N-representability conditions beyond T1 and T2: 5 electrons in 6 orbitals of BSi²⁺ at 3.35 Å

BSi²⁺, with its nuclei 3.35 Å apart along z. We keep 5 electrons in 6 localized ROHF/cc-pVDZ orbitals of the quartet, and freeze the other 12. Filled in the mean field: 1 = s(Si). Half filled: 2 = s(B), 3 = pz(B), 4 = p(Si). Empty: 5 = p(B), 6 = pz(Si).

H = Σ h_pq E_pq + ½ Σ (pq|rs)(E_pq E_rs − δ_qr E_ps), where E_pq = a_p†a_q + b_p†b_q, and a and b annihilate up and down electrons. Our bounds are for this finite model, defined by these rounded integrals, with h_pq = h_qp, (pq|rs) = (qp|rs) = (rs|pq) and all others zero. Repulsion integrals under 5 were replaced by their mean field. All energies are in millihartree.
h11 = −2112, h22 = −2033, h33 = −1801, h44 = −1748, h55 = −1733, h66 = −1746, h12 = −13, h13 = −13, h16 = 73, h23 = −84, h26 = −9, h36 = 24, h45 = −6
(11|11) = 428, (11|22) = 172, (11|33) = 169, (11|44) = 390, (11|55) = 161, (11|66) = 382, (22|22) = 508, (22|33) = 501, (22|44) = 163, (22|55) = 469, (22|66) = 178, (33|33) = 539, (33|44) = 160, (33|55) = 453, (33|66) = 176, (44|44) = 390, (44|55) = 155, (44|66) = 340, (55|55) = 477, (55|66) = 166, (66|66) = 377
(14|14) = 85, (16|16) = 82, (23|23) = 110, (25|25) = 93, (26|26) = 6, (35|35) = 27, (36|36) = 10, (45|45) = 5, (46|46) = 22
(11|12) = −19, (11|13) = −12, (11|16) = −11, (11|23) = 31, (11|26) = −9, (11|36) = −24, (11|45) = −23, (22|12) = 26, (22|13) = 20, (22|16) = −29, (22|23) = 14, (22|26) = 32, (22|36) = 44, (22|45) = 27, (33|12) = 24, (33|13) = 18, (33|16) = −28, (33|23) = −21, (33|26) = 25, (33|36) = 48, (33|45) = 26, (44|12) = −18, (44|13) = −12, (44|16) = −5, (44|23) = 26, (44|26) = −8, (44|36) = −20, (44|45) = −24, (55|12) = 22, (55|13) = 16, (55|16) = −25, (55|23) = −8, (55|26) = 27, (55|36) = 38, (55|45) = 28, (66|12) = −15, (66|13) = −9, (66|16) = 7, (66|23) = 31, (66|26) = −9, (66|36) = −22, (66|45) = −17
(12|16) = −7, (12|23) = 5, (12|36) = 5, (13|16) = −11, (13|23) = 8, (14|15) = −8, (14|24) = −7, (14|25) = 7, (14|34) = −6, (15|25) = 5, (16|23) = −8, (16|26) = −6, (23|26) = 13, (24|25) = 8, (25|35) = −9, (25|56) = 7, (26|36) = 6, (36|45) = 5

We want a narrow window on the energy E of the lowest quartet. What should we reach for if even the three-index conditions T1 and T2 aren't enough? The variational 2-RDM (two-electron reduced density matrix) lower bound, or bootstrap, is a semidefinite program. Its unknowns are the one- and two-body moments (expectation values), and it minimizes ⟨H⟩ under conditions that the true state meets. The moments that it finds, the minimizer, need not be those of any state. They can be taken real, and averaged over spin rotations and the changes of orbitals' signs that leave H unchanged. For an open shell, averaging over rotations makes the program smaller but the bound weaker. We start with the sum rules ⟨N⟩ = 5, ⟨E_pq N⟩ = 5⟨E_pq⟩ and ⟨S²⟩ = 15/4, and with ⟨O†O⟩ ≥ 0 for every O that removes two electrons (the P condition), adds two (Q) or moves one (G). Once we have added the three-index conditions, we set a target for the gap. At each step we try several further conditions, and keep the cheapest that meets the target, or else the cheapest that gains at least two thirds as much as the best.

For orbital 1, say, n1 = E11, m1 = 2 − n1, q1 = n1 − 1, S1 is its spin, and z1, s1 and d1 project on zero, single and double occupation. A configuration lists the number of electrons in each orbital. The upper bound comes from a trial state, here the lowest quartet eigenvector, at −7303.029. Its main configurations, with their weights rounded down, are 211100 54.8%, 210011 23.3%, 120101 11.1%, 211010 6.0%, 121100 0.99%, 210101 0.98%. Numbers are computed in floating point unless they are called proved. Proved bounds are rounded outwards. Unproved energies and gains can be off by 1 in their last digit, as we round them so that they add up. Working uses the printed numbers, an expectation value given without working uses the unrounded moments, and a 0 may be a small number rounded.

P, Q and G give −7363.139, which leaves a gap of 60.110. We show a few of the moments, rounded, in units of 10⁻³. We mostly pick ones that differ a lot from the trial state's, or that a test below depends on.
moment | meaning | trial state | minimizer
q2 | excess electrons in s(B) | 112 | 468
s2 | s(B) singly occupied | 868 | 289
m1n6 | holes in s(Si) times electrons in pz(Si) | 166 | 414
q4n6 | excess electrons in p(Si) times electrons in pz(Si) | −231 | −329
S2·S6 | spin correlation of s(B) and pz(Si) | 62 | 121
E32² | a pair from s(B) to pz(B) | −47 | −301
E52² | a pair from s(B) to p(B) | −41 | −280
Against the trial state, the minimizer changes the terms of H that move no electrons by +6.90. Among the others, it saves most on moving a pair from s(B) to pz(B) (−28.03), then a pair from s(B) to p(B) (−22.26), then a pair from s(Si) to p(Si) (−18.82).

Erdahl's T1 condition is ⟨O†O + OO†⟩ ≥ 0 for any sum O of products of three annihilators. The three-body terms cancel. T2 is like T1, but for products of a creator followed by two annihilators. The negative eigenvalues of the whole T1 matrix, over spin orbitals, add up to −1202 in those units, with most weight on products of the orbitals 135 (14%), 246 (13%), 146 (13%) and 145 (8%). Those of T2 add up to −3737, led by 2†15 (5%), 2†16 (5%), 2†14 (5%) and 2†13 (5%).

To find the numbered tests, we scan thousands of simple inequalities at the minimizer, and pick a few that it breaks, favouring short ones with a large estimated gain. For contrast, we sometimes add one that it meets.

(1) X = m1 − q4 − n6, or 3 less the electrons in s(Si), p(Si) and pz(Si), takes integer values, so X² ≥ X.
⟨X⟩ = ⟨m1 − q4 − n6⟩ = 346 − (−471) − 585 = 232
⟨X²⟩ = ⟨1 + m1 + n6 + 2 z1 − s4 + 2 d6 − 2 m1q4 − 2 m1n6 + 2 q4n6⟩ = 1000 + 346 + 585 + 2(107) − 468 + 2(26) − 2(77) − 2(414) + 2(−329) = 89
⟨½X(X − 1)⟩ = ½(89) − ½(232) = −71.5, which is impossible. The trial state gives 10.5.

(2) While s(B) holds one electron, the other orbitals have spin 1 or 2, to make 3/2 in all. Then S2·S = ½(S² + S2² − (S − S2)²) is 5/4 or −¾. So S2·S ≤ (5/4) s2.
⟨S2·S⟩ = ⟨¾ s2 + S1·S2 + S2·S3 + S2·S4 + S2·S5 + S2·S6⟩ = ¾(289) + 16 + 75 + 131 + 69 + 121 ≈ 629
⟨(5/4) s2 − S2·S⟩ = (5/4)(289) − 629 ≈ −268, which is impossible. The trial state gives 2.7.

T2′ extends T2 by letting each of its two squares add its own single annihilators, on any of the same orbitals, to O.
Adding all of T1, which costs 2695, leaves 43.632. Adding all of T2′ as well, which costs 30201, leaves 37.394.

Step 1. Together they give −7340.423, which leaves a gap of 37.394. We set a target of 3.
moment | meaning | trial state | minimizer
q2 | excess electrons in s(B) | 112 | 513
s2 | s(B) singly occupied | 868 | 396
S1·S2 | spin correlation of s(Si) and s(B) | −1 | 84
S3·S6 | spin correlation of pz(B) and pz(Si) | 1 | 70
E32² | a pair from s(B) to pz(B) | −47 | −230
Against the trial state, the minimizer changes the terms of H that move no electrons by +2.46. Among the others, it saves most on moving a pair from s(B) to pz(B) (−20.14), then a pair from s(B) to p(B) (−16.87), then a pair from s(Si) to p(Si) (−8.14).

(3) W = S3·S5 − 3 S5·S6 vanishes unless p(B) has an unpaired electron. If only orbital 3 has one too, W ≥ −¾, and if only 6 has, W ≥ −¾. If both have, W is −½ in the quartet and ½ ± ½√13 in the doublets. So, rounding down, W ≥ −(11/8) s5.
⟨(11/8) s5 + S3·S5 − 3 S5·S6⟩ = (11/8)(148) + 13 − 3(35) = 111.5, so it holds. The trial state gives 252.

(4) Let T = S2 + S6, the spin of s(B) and pz(Si), and R = S − T. They must couple to spin 3/2, so T·S = ½(S² + T² − R²) is 0 if T² = 0, and otherwise has these ranges: T² = ¾, −¾ to 5/4; T² = 2, −3/2 to 5/2. So 1 + 2 T² − 2 T·S ≥ 0.
⟨T·R⟩ = ⟨S1·S2 + S2·S3 + S2·S4 + S2·S5 + S1·S6 + S3·S6 + S4·S6 + S5·S6⟩ = 84 + 78 + 97 + 37 + 75 + 70 + 75 + 35 = 551
With T·S = T² + T·R, ⟨1 + 2 T² − 2 T·S⟩ = ⟨1 − 2 T·R⟩ = 1000 − 2(551) = −102, which is impossible. The trial state gives 14.

(5) While s(Si) holds one electron, the other orbitals have spin 1 or 2, to make 3/2 in all. Then S1·S = ½(S² + S1² − (S − S1)²) is 5/4 or −¾. So S1·S ≤ (5/4) s1.
⟨S1·S⟩ = ⟨¾ s1 + S1·S2 + S1·S3 + S1·S4 + S1·S5 + S1·S6⟩ = ¾(334) + 84 + 71 + 76 + 33 + 75 = 589.5
⟨(5/4) s1 − S1·S⟩ = (5/4)(334) − 589.5 = −172, which is impossible. The trial state gives 1.1.

We can ask that a few orbitals have a positive reduced density matrix, with only the electron numbers and spins that the other orbitals can complete. Its higher moments are new unknowns, shared with any other condition on those orbitals. Three-positivity is ⟨O†O⟩ ≥ 0 for every O with terms of degree one and three, with the three-body moments as new unknowns.
A condition's cost is its number of Lagrange multipliers: one for an equation or inequality, and r(r + 1)/2 for each spin block with r rows, which makes 2034 for P, Q and G. Its least eigenvalue is that of its matrix at the current minimizer, in the moments' units, with a row for each distinct product of operators. Its gain is the rise in the bound when we add it and solve again. A density matrix has a row for each allowed state. Higher moments are chosen to make the least eigenvalue as large as possible, even where kept conditions share them.
To search for good orbitals for a type and size of condition, we find its least eigenvalue on up to 20 sets, and try those where it is lowest. Other candidates may just take the orbitals of a numbered test.
condition | cost | least eigenvalue | gain
(5) alone | 1 | – | 16.131
(4) for every choice of orbitals | 15 | – | 10.980
density matrix of {1,2,3} | 76 | −33 | 27.527
density matrix of {1,2,3,4} | 372 | −12 | 29.866
density matrix of {1,2,3,5} | 372 | −12 | 33.349
density matrix of {3,4,5,6} | 372 | −13 | 28.082
density matrices of all triples | 1520 | −33 | 34.049
three-positivity on {1,2,3,6} | 5732 | −4.2 | 2.423
three-positivity on {1,2,3,4,6} | 21330 | −4.3 | 4.951
three-positivity on {1,2,3,5,6} | 21330 | −4.7 | 5.300
We keep the density matrix of {1,2,3}, and the gap falls to 9.867.

Step 2. The unit is now 10⁻⁴.
moment | meaning | trial state | minimizer
d5 | p(B) doubly occupied | 36 | 148
m1 | holes in s(Si) | 1625 | 2862
s2 | s(B) singly occupied | 8684 | 7466
q2q3 | excess electrons in s(B) times excess electrons in pz(B) | −1134 | −2012
E52² | a pair from s(B) to p(B) | −409 | −1164

(6) While p(B) holds one electron, the other orbitals have spin 1 or 2, to make 3/2 in all. Then S5·S = ½(S² + S5² − (S − S5)²) is 5/4 or −¾. So S5·S ≤ (5/4) s5.
⟨S5·S⟩ = ⟨¾ s5 + S1·S5 + S2·S5 + S3·S5 + S4·S5 + S5·S6⟩ = ¾(3434) + 57 + 860 + 245 + 48 + 659 = 4444.5
⟨(5/4) s5 − S5·S⟩ = (5/4)(3434) − 4444.5 = −152, which is impossible. The trial state gives 0.

(7) X = q2 + q3 + n5, the electrons in s(B), pz(B) and p(B) less 2, takes integer values, so X² ≥ X.
⟨X⟩ = ⟨q2 + q3 + n5⟩ = 2147 + (−4030) + 3730 = 1847
⟨X²⟩ = ⟨2 + n5 − s2 − s3 + 2 d5 + 2 q2q3 + 2 q2n5 + 2 q3n5⟩ = 20000 + 3730 − 7466 − 5689 + 2(148) + 2(−2012) + 2(−109) + 2(−2738) = 1153
⟨½X(X − 1)⟩ = ½(1153) − ½(1847) = −347, which is impossible. The trial state gives 105.

The Brillouin conditions are ⟨[H, E_pq]⟩ = 0, which holds in any eigenstate.
condition | cost | least eigenvalue | gain
(6) for every choice of orbitals | 6 | – | 1.340
Brillouin conditions | 15 | – | 0.004
density matrix of {2,3,5} | 76 | −23 | 2.503
density matrix of {1,2,3,5} | 372 | −13 | 5.822
density matrix of {1,2,4,6} | 372 | −13 | 5.659
density matrix of {1,4,5,6} | 372 | −13 | 5.560
density matrices of all triples | 1520 | −23 | 6.522
three-positivity on {1,2,4,5} | 5732 | −36 | 2.287
three-positivity on {1,2,3,4,5} | 21330 | −39 | 3.659
three-positivity on {1,2,3,5,6} | 21330 | −40 | 4.997
We keep the density matrix of {1,2,3,5}, and the gap falls to 4.045.

Step 3.
moment | meaning | trial state | minimizer
n6 | electrons in pz(Si) | 3881 | 5321
s4 | p(Si) singly occupied | 6983 | 5851
S4·S6 | spin correlation of p(Si) and pz(Si) | 328 | 502
E63 | an electron from pz(B) to pz(Si) | −2309 | −2814
E41² | a pair from s(Si) to p(Si) | −821 | −1289

(8) Let T = S4 + S5, the spin of p(Si) and p(B), and R = S − T. They must couple to spin 3/2, so T·S = ½(S² + T² − R²) is 0 if T² = 0, and otherwise has these ranges: T² = ¾, −¾ to 5/4; T² = 2, −3/2 to 5/2. So 5 T² − 3 T·S ≥ 0.
⟨T²⟩ = ⟨¾ s4 + ¾ s5 + 2 S4·S5⟩ = ¾(5851) + ¾(3606) + 2(19) ≈ 7131
⟨T·R⟩ = ⟨S1·S4 + S2·S4 + S3·S4 + S4·S6 + S1·S5 + S2·S5 + S3·S5 + S5·S6⟩ = 498 + 1053 + 1046 + 502 + 8 + 887 + 225 + 696 = 4915
With T·S = T² + T·R, ⟨5 T² − 3 T·S⟩ = ⟨2 T² − 3 T·R⟩ = 2(7131) − 3(4915) = −483, which is impossible. The trial state gives 3.3.

(9) While p(Si) holds one electron, the other orbitals have spin 1 or 2, to make 3/2 in all. Then S4·S = ½(S² + S4² − (S − S4)²) is 5/4 or −¾. So S4·S ≤ (5/4) s4.
⟨S4·S⟩ = ⟨¾ s4 + S1·S4 + S2·S4 + S3·S4 + S4·S5 + S4·S6⟩ = ¾(5851) + 498 + 1053 + 1046 + 19 + 502 ≈ 7506
⟨(5/4) s4 − S4·S⟩ = (5/4)(5851) − 7506 ≈ −192, which is impossible. The trial state gives 1.1.

condition | cost | least eigenvalue | gain
(8) alone | 1 | – | 0.140
(9) for every choice of orbitals | 6 | – | 0.867
density matrix of {2,3,6} | 76 | −11 | 0.310
density matrix of {1,2,3,6} | 372 | −7.4 | 1.515
density matrix of {2,3,4,6} | 372 | −6.4 | 1.091
density matrix of {3,4,5,6} | 372 | −6.4 | 0.613
density matrices of all triples | 1520 | −11 | 2.308
three-positivity on {1,2,4,5} | 5732 | −24 | 0.753
three-positivity on {1,2,3,4,5} | 21330 | −27 | 1.228
three-positivity on {1,2,3,4,6} | 21330 | −25 | 2.066
We keep the density matrix of {1,2,3,6}, and the gap falls to 2.530.

These three additions cost 820, and meet the target. Leaving out each addition in turn would lose 0.000, 4.194 and 1.515. So the density matrix of {1,2,3}, the costliest that the target can spare, could now be dropped, which would save 76 and leave a gap of 2.530. With our additions but without T2′, the gap would be 3.255. For the member of the multiplet with Sz = S, which S₊ annihilates, instead of the average over rotations, P, Q, G, T1 and T2′ alone would leave 0.000.

For the member of the multiplet with Sz = S, which S₊ annihilates, instead of the average over rotations, P, Q and G alone would cost 5772 and leave an energy gap of 10.380.

For the conditions that we kept, the Lagrange multipliers write H as a constant plus terms with nonnegative expectation values (a sum-of-squares certificate, too long to print). Rounding them and the trial state, checking in exact arithmetic and rounding the result outwards proves −7305.560 ≤ E ≤ −7303.029.
Evaluating the certificate in the trial state shows where the remaining gap is, rounded so as to add up: 0.465 in P, 0.116 in Q, 0.382 in G, 0.308 in all of T1, 0.734 in all of T2′, 0.003 in the density matrix of {1,2,3}, 0.354 in the density matrix of {1,2,3,5} and 0.168 in the density matrix of {1,2,3,6}.